Bounds from closed walks for the Hubbard model on a chain with hexagons and four sites per cell at n = 1

Spin-½ electrons move on an infinite one-dimensional lattice with sites A, B, C and D in each cell. Each cell's bonds, with the far end's cell offset in brackets, are of three types:
  α: A–D, B–C
  β: C–D, A–B(1)
  γ: B–C(1), D–A(1)
Each site has three bonds.

  H = −Σ_bonds t T_ij + Σ_sites U d_i,

with T_ij = Σ_σ (c†_iσ c_jσ + h.c.), n_i = n_i↑ + n_i↓ and d_i = n_i↑ n_i↓. Here t = 1 and U = 2. There is n = 1 electron per site, and e is the ground-state energy per site. What do closed walks prove about e and ⟨d⟩?

Bounds are rounded outwards (lower ones down, upper ones up). Gaps come from the printed bounds, as does the percentage after “at least”, which is rounded down.

The Langer–Mattis bound. The lattice is bipartite, with A and C on one side and B and D on the other, so averaging over particle–hole conjugation makes every ⟨n_iσ⟩ = ½. Then b_iσ = (2n_i,−σ − 1)c_iσ has {b, b†} = 1 and ⟨{c, b†}⟩ = 0, so c and b obey Pauli's principle as two orbitals would. Since d = (c†b + b†c)/4 + n_σ/2, H is quadratic in them apart from U/4 per site, and a level ε of the hopping matrix gives the block [[ε, 0.25], [0.25, 0]] for each spin. Filling the negative levels gives
  e ≥ 0.5 − avg √(ε² + 0.25),
where avg is the mean over that matrix's spectrum. The Fermi sea in a staggered magnetic field ±Δ has ⟨d_i⟩ = ¼ − m_i², m_i being its staggered shift of ⟨n_i↑⟩. With |U|m² ≥ 2Δm − Δ²/|U|,
  e ≤ 0.5 + Δ²/2 − avg √(ε² + Δ²).

At wave number k the levels solve ε⁴ − (6 + 4 cos k)ε² + 7 + 6 cos k − 2 cos 2k − 2 cos 3k = 0. Let w count the walks of j steps to each site. Then Σw², averaged over the start, is M_2j = avg ε^2j.
  From A (and likewise B, C and D), by j:
    1: 1 on D(−1), D, B(1). Σw² = 3.
    2: 3 on A; 1 on A(−1), C(−1), C, A(1), C(1), C(2). Σw² = 15.
    3: 5 on D(−1), D, B(1); 3 on B; 2 on B(−1), D(1), B(2); 1 on B(−2), D(−2), D(2). Σw² = 99.
    4: 15 on A; 10 on C, C(1); 9 on A(−1), A(1); 8 on C(−1), C(2); 3 on A(−2), A(2); 2 on C(−2), C(3); 1 on A(−3), A(3). Σw² = 743.
    5: 34 on D; 33 on B(1); 32 on D(−1); 29 on B; 22 on D(1); 21 on B(−1); 19 on B(2); 14 on D(−2); 12 on D(2); 11 on B(−2); 5 on B(3); 4 on D(−3); 3 on D(3); 2 on B(−3); 1 on D(−4), B(4). Σw² = 5913.
    6: 99 on A; 84 on C, C(1); 75 on A(−1), A(1); 64 on C(−1), C(2); 39 on A(−2), A(2); 27 on C(−2), C(3); 16 on A(−3), A(3); 6 on C(−3), C(4); 3 on A(−4), A(4); 1 on C(−4), C(5). Σw² = 48459.
So M_2 = 3, M_4 = 15, M_6 = 99, M_8 = 743, M_10 = 5913 and M_12 = 48459.

In x = ε², the square root has negative even derivatives and positive odd ones. So Gauss's quadrature overestimates its mean, and Radau's, with an extra node at x = 0, underestimates it.
  One Gauss node, at M_2: e ≥ 0.5 − √(3 + 0.25) ≥ −1.3028.
  One Radau node, at M_4/M_2 = 5 with weight M_2²/M_4 = 0.6, and Δ = 0.5: 0.5 + 0.125 − (0.4) × 0.5 − (0.6)√(5 + 0.25) gives e ≤ −0.9497.
More nodes are zeros of the orthogonal polynomials P_(j+1) = εP_j − a_j P_(j−1), with a_j = 3, 2, 4, 4/3, 125/48, 1.7905. Each sum is of weight × square root, and its bound is certified from unrounded values.
  Gauss, to M_6: x² − 9x + 12 = 0 at 1.62772 and 7.37228; 0.76112 × 1.37030 + 0.23888 × 2.76085 ≈ 1.70247, so e ≥ −1.2025.
  Radau, to M_8, Δ = 0.29: 3x² − 31x + 56 = 0 at 2.33333 and 8.00000; 0.14286 × 0.29000 + 0.68067 × 1.55481 + 0.17647 × 2.84326 ≈ 1.60149, so e ≤ −1.0594.
  Gauss, to M_10: 48x³ − 621x² + 2021x − 1500 = 0 at 1.05807, 3.54278 and 8.33665; 0.49193 × 1.14371 + 0.36632 × 1.94751 + 0.14175 × 2.93030 ≈ 1.69141, so e ≥ −1.1915.
  Radau, to M_12, Δ = 0.18: 1500x³ − 22092x² + 90909x − 97009 = 0 at 1.66386, 4.58302 and 8.48113; 0.07383 × 0.18000 + 0.59330 × 1.30241 + 0.20787 × 2.14835 + 0.12500 × 2.91780 ≈ 1.59731, so e ≤ −1.0811.
Walks of 16 steps give −1.1893 ≤ e ≤ −1.0919, and of 24 steps give −1.1888 ≤ e ≤ −1.0980, and of 32 steps give −1.1888 ≤ e ≤ −1.0995, in <0.1 s. By Radau's rule the lower formula is at most −1.1886.

Anderson's bound instead spreads one cell of H − μN over equivalent terms of an operator h on the sites A0 B0 B1 C1 D1 C2, numbered from 1, and takes its lowest level over all particle numbers. Sites are named by position, so B1 is site B of cell 1. The best weights, at μ = 1, round to
  h = −2 T_34 − 2(T_13 + T_45)/2 − 2(T_24 + T_36)/2 + 8(d_3 + d_4)/2 − 4(n_3 + n_4)/2.
With 0, 1, 2, … electrons the lowest levels are about 0.00, −4.45, −7.70, −8.46, −9.167, −9.167, −9.167, −9.167, −9.167, −8.46, −7.70, −4.45, 0.00. The proved minimum gives e ≥ [−9.1673 + 1 × 4]/4 ≥ −1.2919.
Below, U varies, and the best bounds' gap is relative to |upper bound|.
U | Langer–Mattis | cluster | upper bound | gap
0.5 | −1.4808 | −1.6109 | −1.4744 | 0.43%
1 | −1.3730 | −1.4971 | −1.3495 | 1.7%
2 | −1.1888 | −1.2919 | −1.0995 | 8.1%
4 | −0.9189 | −0.9624 | −0.6795 | 35%
8 | −0.6103 | −0.5594 | −0.3640 | 54%
The cluster is better at U = 8. At large U the two formulas tend to −6/|U| and −3/|U|.

At U = 2, a matrix-product state of bond dimension 100 improves the upper bound to −1.1447, so at least 50% of the gap between the two 32-step bounds lies on the upper side. Thus −1.1888 ≤ e ≤ −1.1447. The lower bound comes from walks of 32 steps, by a separate certificate that is not shown. Since e is concave in U with slope ⟨d⟩, the chord to U = 4 gives ⟨d⟩ ≥ (−0.9189 + 1.1447)/2 ≥ 0.112, and that to U = 0.5 gives ⟨d⟩ ≤ (−1.1447 + 1.4808)/1.5 ≤ 0.225. Uncertified, the lower formula's slope is 0.165, and the best trial state has 0.199.